Enclosing the natural occupation numbers of HSCl

HSCl lies in the yz plane, with z pointing from S to Cl and H on the +y side. It has S–H = 1.36 Å, S–Cl = 2.09 Å and ∠HSCl = 95°. Ĥ is the Coulomb Hamiltonian of 8 electrons (26 more are frozen) in 8 orbitals: 12a′² 3a″² 13a′² 4a″² of Hartree–Fock (RHF) in cc-pVDZ, and the span of their 4 most occupied MP2 natural virtuals. Its rounded integrals define a finite-basis problem, not the continuum one. Energies are in mEh, with totals counted from E(RHF) = −857.599 Eh. The Fock levels are 12a′ −526 (55% on Cl), 3a″ −512 (74% on Cl), 13a′ −457 (77% on Cl), 4a″ −384 (72% on S), 14a′ 169 (60% on S), 5a″ 710, 15a′ 907 and 6a″ 975. Percentages are uncertified weights of orbitals on atoms and, below, of vectors in excitations i → a of the RHF determinant (only the largest are listed).

ψ is the lowest of 900 ¹A′ states (in Cs), and n₁ ≥ … ≥ n₈ are the eigenvalues of its spin-summed one-electron density matrix. Given sharp floors L under its energy and β under the next level, bound them from the energies E and occupations of trial states φ: configuration interaction truncated by excitation rank. Bounds are rounded outwards. Widths are taken from the printed bounds; other table entries, intermediate steps and diagnostics use unrounded values.

As an exception, sums of occupations come from their rounded bounds. The margin (±) from Weyl's inequality is rounded up.

The second ¹A′ level (90% 13a′ → 14a′), rounded down, is β = 260. A verified Cholesky factorization of Ĥ − β plus a rank-one term proves that only ψ lies below it (this step needs the whole matrix, and is not timed below). A converged Temple bound gives L ≈ −50.9262. By Eckart, the angle between φ and ψ has sin²θ ≤ (E − L)/(β − L). Half of any orbital's occupation is a probability, sin²α, and no measurement separates two states by more than their angle, so α moves by at most θ. By min–max this holds for each n_k.

CISD lies 1.0939 above L, so θ ≤ arcsin √(1.0939/310.926) ≈ 0.05935. Its n₅ = 0.0291 has α = 0.1210, so ψ's lies between 2 sin²(0.1210 − θ) and 2 sin²(0.1210 + θ), in [0.007, 0.065]. Its n₄ = 1.9726 has α = 1.4536, so ψ's lies between 2 sin²(1.4536 − θ) and 2 sin²(1.4536 + θ), in [1.938, 1.994]. Weyl's inequality with the trace distance gives only n₅ = 0.0291 ± 0.119, which does not even prove it positive. The last column divides by the uncertified true n₅ = 0.0315.
φ | dimension | ms to find φ | E − L | θ ≤ | true θ (uncertified) | n₄ of φ | of ψ | n₅ of φ | of ψ | width/n₅
RHF | 1 | <0.1 | 50.9 | 0.417 | 0.18 | 2 | [1.672, 2] | 0 | [0, 0.328] | 10
CISD | 81 | 0.9 | 1.09 | 0.0594 | 0.019 | 1.9726 | [1.938, 1.994] | 0.0291 | [0.007, 0.065] | 1.8
CISDT | 289 | 10 | 0.935 | 0.0549 | 0.017 | 1.9724 | [1.941, 1.993] | 0.0295 | [0.008, 0.062] | 1.7
CISDTQ | 611 | 48 | 0.00732 | 0.00486 | 0.0012 | 1.9707 | [1.9683, 1.9731] | 0.0315 | [0.0291, 0.0340] | 0.16
CISDTQ5 | 819 | 82 | 0.00434 | 0.00374 | 0.00093 | 1.9707 | [1.9689, 1.9725] | 0.0315 | [0.0296, 0.0334] | 0.12

With CISDTQ5's θ ≤ 0.00374:
occupation | φ's natural orbital | in φ | α | in ψ
n₁ | 58% 3a″ | 1.9947 | 1.5191 | [1.9938, 1.9955]
n₂ | 95% 13a′ | 1.9893 | 1.4975 | [1.9881, 1.9904]
n₃ | 58% 4a″ | 1.9820 | 1.4759 | [1.9805, 1.9835]
n₄ | 95% 12a′ | 1.9707 | 1.4495 | [1.9689, 1.9725]
n₅ | 100% 14a′ | 0.0315 | 0.1258 | [0.0296, 0.0334]
n₆ | 60% 6a″ | 0.0116 | 0.0763 | [0.0105, 0.0128]
n₇ | 100% 15a′ | 0.0111 | 0.0744 | [0.0099, 0.0122]
n₈ | 60% 5a″ | 0.0091 | 0.0676 | [0.0081, 0.0102]

The weak occupations, from n₅ on, add up to [0.058, 0.069], while 8 less the others gives [0.058, 0.069]. Between 0.02 and 1.98, a common rule for choosing active orbitals, lie n₄ to n₅, and provably no others. Lowering L by 0.1 would widen n₅ to [0.023, 0.042], by 1 to [0.009, 0.066] and by 10 to [0, 0.179].

Varying S–Cl, with new orbitals, CISDTQ5 gives:
S–Cl | E − L | β − L | θ ≤ | n₄ of φ | of ψ | n₅ of φ | of ψ
2.09 Å | 0.00434 | 311 | 0.00374 | 1.9707 (12a′) | [1.9689, 1.9725] | 0.0315 (14a′) | [0.0296, 0.0334]
2.40 Å | 0.00894 | 181 | 0.00703 | 1.9208 (12a′) | [1.915, 1.927] | 0.0817 (14a′) | [0.076, 0.088]
2.80 Å | 0.0215 | 84 | 0.0161 | 1.7890 (13a′) | [1.768, 1.809] | 0.2139 (14a′) | [0.194, 0.235]
3.30 Å | 0.0433 | 32 | 0.0368 | 1.5328 (13a′) | [1.469, 1.594] | 0.4699 (14a′) | [0.409, 0.534]

So n₅ rises at each step from 2.09 Å to 3.30 Å.